Torsional levels of 2-vinylpyrazine

Let φ be the N–C–C–C dihedral angle of 2-vinylpyrazine (SMILES C=Cc1cnccn1). In cm⁻¹, on 2π-periodic functions,

H = −(d/dφ)F(d/dφ) + V, F = 1.48 − 0.04 cos φ + 0.09 cos 2φ,
V = 969 − 16 cos φ − 879 cos 2φ − 168 cos 3φ + 106 cos 4φ − 12 cos 5φ.

V was fitted to MP2/def2-TZVP energies along a relaxed scan (rms error 10 cm⁻¹), and F to the inverse reduced moment of inertia; the rounded numbers define H. Let E₀ < E₁ < … be the levels whose states are even in φ. Bound the ground level E₀ and the spacings above it, and find what they prove about the shape of 2-vinylpyrazine. All claims are about this model, not about experiment.

Bounds, including derived ones, the tabulated min U and any figure marked "at least", are rounded outwards (lower ones down, upper ones up). Percentages come from the printed numbers.

Between 0° and 180°, V peaks at 85° (1971.4) and 180° (392.0). The well at 0° has V = 0.000 and V″ = 3648.00, so its harmonic quantum is √(2·1.53000·3648.00) = 105.655 and its harmonic ground level 52.828. The well at 178° has V = 391.997 and V″ = 15.9774, so its harmonic quantum is √(2·1.60972·15.9774) = 7.172 and its harmonic ground level 395.583.

For any S(φ), Barta's inequality with exp S gives E₀ ≥ min U, where U = V − (FS′)′ − FS′². A cosine series S makes U a polynomial in cos φ, whose minimum is checked by Sturm's theorem.

S = 29.7 cos φ gives U ≈ 336.10 + 35.44 cos φ − 267.14 cos 2φ − 172.81 cos 3φ + 125.85 cos 4φ − 12.00 cos 5φ, with the minima 45.44 at 0° and 46.21 at 139°.

S = 31.53 cos φ + 0.68 cos 2φ gives a U with the minima 52.243 at 7° and 52.820 at 138°.

S = 34.414838 cos φ + 1.250159 cos 2φ − 0.567452 cos 3φ gives a U with the minima 52.49186 at 0°, 52.49186 at 12° and 52.49188 at 126°.

cosines in S | best min U found | distance to the upper bound 52.493264, relative to the zero-point energy 52.5 | time
1 | 45.4 | 14% | 70 ms
2 | 52.24 | 0.48% | 100 ms
3 | 52.4918 | 0.0028% | 200 ms
4 | 52.493261 | 5.7×10⁻⁶% | 300 ms

Excited levels need another argument. Keep cos mφ for m ≤ M. Within the omitted waves H ≥ 1.38m², and only the first 5 of them couple back, so a finite matrix bounds every level from below. That floor passes E₂ only from m ≈ √(407.5/1.38) = 17.2. The upper ends are Ritz values, and the results after this table use M = 36. Rows that would repeat the one above are left out.

M | E₀ | E₂ | time
6 | [−181, 93] | [108, 605] | 8 ms
12 | [−16, 54] | [104, 408] | 10 ms
18 | [52.467, 52.502] | [286, 408] | 20 ms
24 | [52.493256, 52.493269] | [407.488606, 407.488607] | 20 ms
30 | [52.493263, 52.493264] | [407.488606, 407.488607] | 30 ms

In this table Barta's bound with 4 cosines is passed at M = 30. The lowest harmonic level, 52.828, is too high by at least 0.33.

With E₁ in [260.6543, 260.6544], the spacing E₁ − E₀ is 208.16 to 208.17. The same truncation works in the other sector, where the bounds are subtracted before rounding. Among sin mφ, the lowest level is 104.61 to 104.62 above E₀. E₀ is about 339.5 below the lowest peak, at 180°.

Which levels belong to the well at 178°? A Ritz vector's residual, over the certified distance to the neighbouring levels, bounds the error in any probability (Davis–Kahan), here by 1×10⁻⁶. The weights from 85° to 180°, with its symmetric images, are:

level | energy | weight
E₀ | [52.493263, 52.493264] | ≤ 0.001
E₁ | [260.6543, 260.6544] | ≤ 0.001
E₂ | [407.488606, 407.488607] | ≥ 0.999

So E₂ is the first of these levels to lie mostly in that range, and it is below the well's rim, 1971.4. That conformer of 2-vinylpyrazine is 354.99 to 355.00 cm⁻¹ above the ground level. Against the well at 0°, the minima alone would say 392.00, and the harmonic levels 342.76.

Gaps and ratios use the printed bounds unless stated. Intermediate decimals and uncertified values are each rounded from full precision, but the harmonic levels and the differences between wells use the printed ones.